# A lower bound from sets of anticommuting Pauli strings: 4 electrons in 3 orbitals of [HOCH₂···H···NH₂]⁻ with H1 1.80 Å from C and 1.05 Å from N

The reacting complex [HOCH₂···H···NH₂]⁻, with H1 1.80 Å from C and 1.05 Å from N, in a straight line. We keep 4 electrons in 3 localized RHF/6-31G orbitals, and freeze the other 24. Filled in the mean field: 1 = sp(C), 2 = sp(N). Empty: 3 = σ*(H1–N). Only the repulsion integrals that round to at least 20 millihartree in size are kept, and the mean field of the others is included in h.

H = Σ h_pq E_pq + ½ Σ (pq|rs) (E_pq E_rs − δ_qr E_ps), where E_pq = a†_p↑ a_q↑ + a†_p↓ a_q↓. It is defined by these rounded integrals, in units of 10 millihartree, with h_pq = h_qp and (pq|rs) = (qp|rs) = (rs|pq). Any others are zero.
h11 = −113, h22 = −136, h33 = −64, h12 = 1, h13 = −5
(11|11) = 59, (11|22) = 22, (11|33) = 39, (22|22) = 70, (22|33) = 45, (33|33) = 64
(13|13) = 6, (23|23) = 2
(11|13) = −8, (22|13) = 6, (33|13) = 7, (33|23) = −2

Proved bounds are rounded outwards, and the gaps between them come from the printed numbers. Means, estimates and other approximate numbers below are rounded one at a time, so a list of them can miss its exact total in the last digit, and one that shows as zero may just be small. The bounds and gains that are used to compare choices come from unrounded coefficients, so a proof with rounded ones can differ from them. Choices that are combined are tuned again together, so their gains do not simply add.

The aim is to bound the lowest energy E with two up and two down electrons from below, mainly by using which terms of H anticommute.

## Pauli strings

Give each spin orbital a qubit, and write a string as its 3 up qubits, a dot and its 3 down qubits. The Jordan–Wigner mapping turns an occupation into (1 − Z)/2, and a hop a†_p a_q + a†_q a_p into (XZ…ZX + YZ…ZY)/2, running from p to q. With fixed numbers of up and down electrons, exchanging X and Y in a half that has an even number of each, as all of ours do, leaves a string's mean unchanged, and so does exchanging the two halves, in a ground state that is even or odd under reversing all spins. So we may add up the coefficients of such equivalent strings, and later use whichever of them is convenient. Then E is the mean, in that ground state, of
−162.75 + 25.5 ZII·III + 35 IZI·III − 48 IIZ·III + 11 ZZI·III + 16.5 ZIZ·III + 14.75 ZII·ZII + 11 ZII·IZI + 19.5 ZII·IIZ + 21.5 IZZ·III + 17.5 IZI·IZI + 22.5 IZI·IIZ + 16 IIZ·IIZ + 2 XXI·III − 6 XIX·III + XZX·III + 8 XZX·ZII − 6 XZX·IZI − 7 XZX·IIZ − 2 IXX·III + 2 IXX·IIZ + 6 XZX·XZX + 2 IXX·IXX

Each string P has P² = 1, so 1 ± P = (1 ± P)²/2 is a square. Bounding every string by itself gives E ≥ −162.75 − 300.75 = −463.5.

## A trial state

H is small enough to diagonalize numerically, so we use the ground state and its energy to choose a short trial state, allowing up to nine configurations and 36 determinants in all. For an upper bound, mix these configurations, where |220⟩ means a†_1↑ a†_1↓ a†_2↑ a†_2↓ acting on the vacuum, and so on:
φ1 = |220⟩
φ2 = |022⟩
The determinant |220⟩ has the energy −2·113 − 2·136 + 59 + 70 + 4·22 = −281. By the Slater–Condon rules, the lower triangle of ⟨φi|H + 281|φj⟩ is
φ1: 0
φ2: 6, 191
Take ψ = 50 φ1 − 2 φ2. Then ⟨ψ|H + 281|ψ⟩ = −436 and ⟨ψ|ψ⟩ = 2504, so E ≤ −281 − 436/2504 ≤ −281.17.

## Using the numbers of electrons

A term c P wastes |c| + c ⟨P⟩, which we work out, like the later slacks and sums of squares, from unrounded means. In ψ, the strings with only Z waste about 140.8, and the others waste 41.5. But the numbers of electrons are fixed, so
M↑ = 1 + ZII·III + IZI·III + IIZ·III
is zero. So we can add ½ (M B + B M) for any B, which is the product M B without the pairs of strings that anticommute. Each string in B adds its coefficient to all its products with a single Z, so it can reduce several of them at once. We can also subtract a product (1 ± P)(1 ± P′) of commuting strings, which is a square, and wastes little if one factor nearly vanishes in ψ. We let B have a constant, each single Z and each hop with a nonzero (pq|rr), and allow every product in which P and P′ are single Z, or are ZZ that share a Z. We expect good multiples to cancel the strings whose signs are wrong for ψ, and to leave large ones with the right sign, as the next step will need those. To find the multiples, we don't use ψ, but look ahead, and tune them for a high bound together with sets of anticommuting strings of any size, with a small penalty on the products. We keep those multiples throughout, though others may suit single strings or pairs better. With multiples that were tuned numerically, together with anticommuting sets, adding
M↑ (8 − 3.75 ZII·III − 7.25 IZI·III + 3.75 IIZ·III − 14.75 III·ZII − 17.5 III·IZI − 4.75 III·IIZ)
and subtracting
11(1 − IIZ·III)(1 − III·IIZ) + 0.25(1 + IZZ·III)(1 + IZI·IIZ)
leaves the constant −173.25 and these strings.

| string | coefficient | mean in ψ |
| --- | --- | --- |
| ZII·III | 15 | −1.00 |
| IZI·III | 18.25 | −1.00 |
| IIZ·III | −19 | 1.00 |
| ZIZ·III | 16.5 | −1.00 |
| ZII·IZI | −21.25 | 1.00 |
| IZZ·III | 17.75 | −1.00 |
| XXI·III | 2 | 0.00 |
| XIX·III | −6 | 0.00 |
| XZX·III | 1 | 0.00 |
| XZX·ZII | 8 | 0.00 |
| XZX·IZI | −6 | 0.00 |
| XZX·IIZ | −7 | 0.00 |
| IXX·III | −2 | 0.00 |
| IXX·IIZ | 2 | 0.00 |
| XZX·XZX | 6 | −0.08 |
| IXX·IXX | 2 | 0.00 |

The products waste about 0.1. Now the strings with only Z waste about 0.2 and the others 41.5, and bounding each by itself gives E ≥ −173.25 − 149.75 = −323.

## Pairs of anticommuting strings

Two strings anticommute when the number of places at which they have different letters, neither of them I, is odd. If all the strings in A = Σ c P anticommute with each other, their cross terms cancel and A² = Σ c². So for any r ≥ √(Σ c²), r + A ≥ (r + A)²/2r ≥ 0, and the whole set costs r in place of Σ |c|. We take r to be that root, rounded up. A small term x that joins a large term z then adds only about x²/2z. So we expect a string whose mean is small to do best with a partner that is large and already has the right sign. A large string can be divided among several sets, and it is best divided in proportion to the sizes of its partners.

Searching numerically through the 78 inequivalent pairs for the best bound, and then dropping any that add little, gives these.

| set | r | slack in ψ |
| --- | --- | --- |
| 5.5 ZIZ·III + 2 XXI·III | 5.86 | 0.36 |
| −7.4 IIZ·III − 3.8 XIX·III | 8.32 | 0.94 |
| 4.2 IZZ·III − 2.2 YIY·III | 4.75 | 0.56 |
| 1.9 IZZ·III + XZX·III | 2.15 | 0.26 |
| −21.25 ZII·IZI + 8 XZX·ZII | 22.71 | 1.53 |
| 11.65 IZZ·III − 6 XZX·IZI | 13.11 | 1.50 |
| 15 ZII·III − 7 XZX·IIZ | 16.56 | 1.61 |
| 5.5 ZIZ·III − 2 IYY·III | 5.86 | 0.36 |
| 5.5 ZIZ·III + 2 IYY·IIZ | 5.86 | 0.36 |
| −11.6 IIZ·III + 6 XZX·XZX | 13.06 | 1.02 |
| 18.25 IZI·III + 2 IYY·IXX | 18.36 | 0.11 |

Hence E ≥ −173.25 − 5.86 − 8.32 − 4.75 − 2.15 − 22.71 − 13.11 − 16.56 − 5.86 − 5.86 − 13.06 − 18.36 = −289.85.

## Larger sets

The same square shows that the means of anticommuting strings obey the uncertainty relation Σ ⟨P⟩² ≤ 1. The bound above, with its best shares, would be reached if each string had the mean −c/r of its set, or ±1 outside any set. A larger set can help only if those means break the relation. Repeat the numerical search, with sets of any size. Its result includes five larger sets. The table has the three with the largest r, and for comparison four random sets, cut to their three largest strings. The last column is what each would add alone to the pairs' bound (computed, not proved).

| source | strings | means that reach the bound | their sum of squares | the same sum in ψ | gain |
| --- | --- | --- | --- | --- | --- |
| the search | ZII·IZI, XZX·IZI, III·XXI, III·IYY | 0.94, 0.46, −0.34, 0.34 | 1.32 | 0.99 | 0.5 |
| the search | IIZ·III, XZX·ZII, IXX·IIZ, YZY·XZX, IXX·IXX | 0.89, −0.35, −0.34, −0.46, −0.11 | 1.25 | 1.00 | 1.0 |
| the search | ZII·III, XXI·III, XZX·IIZ, XZX·XZX | −0.91, −0.34, 0.42, −0.46 | 1.33 | 1.00 | 1.8 |
| random | ZII·III, XZX·ZII, YZY·XZX | −0.91, −0.35, −0.46 | 1.16 | 1.00 | 0.2 |
| random | IIZ·III, XIX·III, IYY·III | 0.89, 0.46, 0.34 | 1.12 | 0.99 | 0.4 |
| random | ZIZ·III, IXX·IIZ, IYY·IXX | −0.94, −0.34, −0.11 | 1.01 | 1.00 | 0.0 |
| random | IZZ·III, XXI·III, XZX·IZI | −0.89, −0.34, 0.46 | 1.12 | 0.99 | 0.4 |

In full, that search gives these sets.

| set | r | slack in ψ |
| --- | --- | --- |
| 15.25 IZZ·III + 0.6 XXI·III − 6 YIY·III | 16.4 | 1.20 |
| 2.5 IZZ·III + 0.1 XXI·III + XZX·III | 2.7 | 0.21 |
| −21.25 ZII·IZI − 6 XZX·IZI + 0.7 III·XXI − 2 III·IYY | 22.19 | 1.01 |
| 15 ZII·III + 0.6 XXI·III − 7 XZX·IIZ + 2.7 XZX·XZX | 16.79 | 1.62 |
| −19 IIZ·III + 8 XZX·ZII + 2 IXX·IIZ + 3.3 YZY·XZX + 2 IXX·IXX | 21.07 | 1.87 |

That leaves, outside any set,
18.25 IZI·III + 16.5 ZIZ·III
whose sizes add up to 34.75, with a slack of about 0.00 in ψ.
Hence E ≥ −173.25 − 16.4 − 2.7 − 22.19 − 16.79 − 21.07 − 34.75 = −287.15.

## Result

So −287.15 ≤ E ≤ −281.17 is proved for this Hamiltonian. The window is 5.98 wide (about 60 millihartree). Diagonalizing in floating point gives E ≈ −281.26, which isn't part of the proof.

# The same method for one O–H σ bond and two lone pairs of V(OH)₄⁻

V(OH)₄⁻, tetrahedral at the metal. Bond lengths in Å: O6–H7 0.96. We keep 6 electrons in 4 atom-centred combinations of RHF/def2-SVP orbitals, and freeze the other 54. They are 1 = sp(O6→H7), 2 = s(H7), 3 = p(O6), 4 = py(O6). Only the Coulomb integrals (pp|qq) and the larger exchange integrals (pq|pq) are kept, and the mean field of the others is included in h.

H = Σ h_pq E_pq + ½ Σ (pq|rs) (E_pq E_rs − δ_qr E_ps), where E_pq = a†_p↑ a_q↑ + a†_p↓ a_q↓. It is defined by these rounded integrals, in units of 10 millihartree, with h_pq = h_qp and (pq|rs) = (qp|rs) = (rs|pq). Any others are zero.
h11 = −408, h22 = −240, h33 = −344, h44 = −342, h12 = −46, h13 = −2, h23 = −2
(11|11) = 106, (11|22) = 55, (11|33) = 74, (11|44) = 74, (22|22) = 78, (22|33) = 42, (22|44) = 42, (33|33) = 71, (33|44) = 64, (44|44) = 71
(13|13) = 7, (14|14) = 7, (34|34) = 4

The aim is to bound the lowest energy E with three up and three down electrons from below, mainly by using which terms of H anticommute.

## Pauli strings

Give each spin orbital a qubit, and write a string as its 4 up qubits, a dot and its 4 down qubits. With fixed numbers of up and down electrons, exchanging X and Y in a half that has an even number of each, as all of ours do, leaves a string's mean unchanged, and so does exchanging the two halves, in a ground state that is even or odd under reversing all spins. So we may add up the coefficients of such equivalent strings, and later use whichever of them is convenient. Then E is the mean, in that ground state, of
−910.5 + 159 ZIII·IIII + 62 IZII·IIII + 134 IIZI·IIII + 132 IIIZ·IIII + 27.5 ZZII·IIII + 33.5 ZIZI·IIII + 33.5 ZIIZ·IIII + 26.5 ZIII·ZIII + 27.5 ZIII·IZII + 37 ZIII·IIZI + 37 ZIII·IIIZ + 21 IZZI·IIII + 21 IZIZ·IIII + 19.5 IZII·IZII + 21 IZII·IIZI + 21 IZII·IIIZ + 30 IIZZ·IIII + 17.75 IIZI·IIZI + 32 IIZI·IIIZ + 17.75 IIIZ·IIIZ − 92 XXII·IIII − 4 XZXI·IIII − 4 IXXI·IIII + 7 XZXI·XZXI + 7 XZZX·XZZX + 4 IIXX·IIXX

Bounding every string by itself gives E ≥ −910.5 − 1028.5 = −1939.

## A trial state

H is small enough to diagonalize numerically, so we use the ground state and its energy to choose a short trial state, allowing up to nine configurations and 36 determinants in all. For an upper bound, mix these configurations, where |↑↓22⟩ means a†_1↑ a†_2↓ a†_3↑ a†_3↓ a†_4↑ a†_4↓ acting on the vacuum, and so on:
φ1 = |↑↓22⟩ − |↓↑22⟩
φ2 = |2022⟩
φ3 = |0222⟩
The determinant |↑↓22⟩ has the energy −408 − 240 − 2·344 − 2·342 + 71 + 71 + 55 + 2·74 + 2·74 + 2·42 + 2·42 + 4·64 − 7 − 7 − 2·4 = −1125. By the Slater–Condon rules, the lower triangle of ⟨φi|H + 1125|φj⟩ is
φ1: 0
φ2: −92, −3
φ3: −92, 0, 77
Take ψ = 17 φ1 + 20 φ2 + 10 φ3. Then ⟨ψ|H + 1125|ψ⟩ = −87340 and ⟨ψ|ψ⟩ = 1078, so E ≤ −1125 − 87340/1078 ≤ −1206.02.

## Using the numbers of electrons

A term c P wastes |c| + c ⟨P⟩, which we work out, like the later slacks and sums of squares, from unrounded means. In ψ, the strings with only Z waste about 702.0, and the others waste 30.9. But the numbers of electrons are fixed, so
M↑ = 2 + ZIII·IIII + IZII·IIII + IIZI·IIII + IIIZ·IIII
is zero. So we can add ½ (M B + B M) for any B, which is the product M B without the pairs of strings that anticommute. With multiples that were tuned numerically, together with anticommuting sets, adding
M↑ (−44.5 − 18.5 ZIII·IIII − 6 IZII·IIII − 15 IIZI·IIII − 15 IIIZ·IIII − 20.5 IIII·ZIII − 4.5 IIII·IZII − 16.5 IIII·IIZI − 16.5 IIII·IIIZ)
and subtracting
6(1 + ZIII·IIII)(1 + IIII·ZIII) + 1.75(1 − IZII·IIII)(1 − IIII·IZII) + 1.25(1 + IIZI·IIII)(1 + IIII·IIZI) + 1.25(1 + IIIZ·IIII)(1 + IIII·IIIZ) + 2.25(1 + ZZII·IIII)(1 + ZIII·IZII)
leaves the constant −1066.5 and these strings.

| string | coefficient | mean in ψ |
| --- | --- | --- |
| ZIII·IIII | 24.5 | −0.28 |
| IIZI·IIII | 24 | −1.00 |
| IIIZ·IIII | 22 | −1.00 |
| ZZII·IIII | 0.75 | −1.00 |
| ZIII·IZII | 0.25 | 0.07 |
| IZII·IZII | 11 | −0.07 |
| IIZI·IIIZ | −1 | 1.00 |
| XXII·IIII | −92 | 0.95 |
| XZXI·IIII | −4 | 0.00 |
| IXXI·IIII | −4 | 0.00 |
| XZXI·XZXI | 7 | 0.00 |
| XZZX·XZZX | 7 | 0.00 |
| IIXX·IIXX | 4 | 0.00 |

The products waste about 2.9. Now the strings with only Z waste about 28.2 and the others 30.9, and bounding each by itself gives E ≥ −1066.5 − 201.5 = −1268.

## Pairs of anticommuting strings

Searching numerically through the 37 inequivalent pairs for the best bound, and then dropping any that add little, gives these.

| set | r | slack in ψ |
| --- | --- | --- |
| 24.5 ZIII·IIII − 53 XXII·IIII | 58.39 | 1.42 |
| 11 IZII·IZII − 23.8 XXII·IIII | 26.22 | 2.90 |
| 12 IIZI·IIII − 4 XZXI·IIII | 12.65 | 0.65 |
| 12 IIZI·IIII − 4 IXXI·IIII | 12.65 | 0.65 |
| −15.2 XXII·IIII + 7 XZXI·XZXI | 16.74 | 2.36 |
| 14 IIIZ·IIII + 7 XZZX·XZZX | 15.66 | 1.66 |
| 8 IIIZ·IIII + 4 IIXX·IIYY | 8.95 | 0.95 |

That leaves, outside any set,
0.75 ZZII·IIII + 0.25 ZIII·IZII − IIZI·IIIZ
whose sizes add up to 2, with a slack of about 0.27 in ψ.
Hence E ≥ −1066.5 − 58.39 − 26.22 − 12.65 − 12.65 − 16.74 − 15.66 − 8.95 − 2 = −1219.76.

## Larger sets

Repeat the numerical search, with sets of any size. Its result includes three larger sets. The table has those, and for comparison four random sets, cut to their three largest strings. The last column is what each would add alone to the pairs' bound (computed, not proved).

| source | strings | means that reach the bound | their sum of squares | the same sum in ψ | gain |
| --- | --- | --- | --- | --- | --- |
| the search | ZIII·IIII, XXII·IIII, XZXI·XZXI, XZZX·YZZY | −0.42, 0.91, −0.42, −0.45 | 1.38 | 0.97 | 4.3 |
| the search | IZII·IZII, XXII·IIII, IYYI·IIII | −0.42, 0.91, 0.32 | 1.10 | 0.90 | 0.7 |
| the search | IIZI·IIII, XZXI·IIII, IXXI·IIII, IIYY·IIXX | −0.95, 0.32, 0.32, −0.45 | 1.30 | 1.00 | 1.8 |
| random | ZIII·IIII, XZXI·XZXI, YZZY·XZZX | −0.42, −0.42, −0.45 | 0.55 | 0.08 | 0.0 |
| random | ZZII·IIII, XZXI·XZXI, XZZX·YZZY | −1.00, −0.42, −0.45 | 1.38 | 1.00 | 0.2 |
| random | IIZI·IIIZ, XZXI·IIII, XZZX·XZZX | 1.00, 0.32, −0.45 | 1.30 | 1.00 | 0.2 |
| random | XXII·IIII, XZXI·IIII, XZZX·XZZX | 0.91, 0.32, −0.45 | 1.12 | 0.90 | 0.2 |

In full, that search gives these sets.

| set | r | slack in ψ |
| --- | --- | --- |
| 11 IZII·IZII − 27.4 XXII·IIII − 2.2 IYYI·IIII | 29.61 | 2.89 |
| 24.5 ZIII·IIII − 64.6 XXII·IIII + 7 XZXI·XZXI + 7 XZZX·YZZY | 69.8 | 1.86 |
| 24 IIZI·IIII − 4 XZXI·IIII − 1.8 IXXI·IIII + 4 IIYY·IIXX | 24.73 | 0.73 |

That leaves, outside any set,
22 IIIZ·IIII + 0.75 ZZII·IIII + 0.25 ZIII·IZII − IIZI·IIIZ
whose sizes add up to 24, with a slack of about 0.27 in ψ.
Hence E ≥ −1066.5 − 29.61 − 69.8 − 24.73 − 24 = −1214.64.

## Result

So −1214.64 ≤ E ≤ −1206.02 is proved for this Hamiltonian. The window is 8.62 wide (about 86 millihartree). Diagonalizing in floating point gives E ≈ −1206.09, which isn't part of the proof.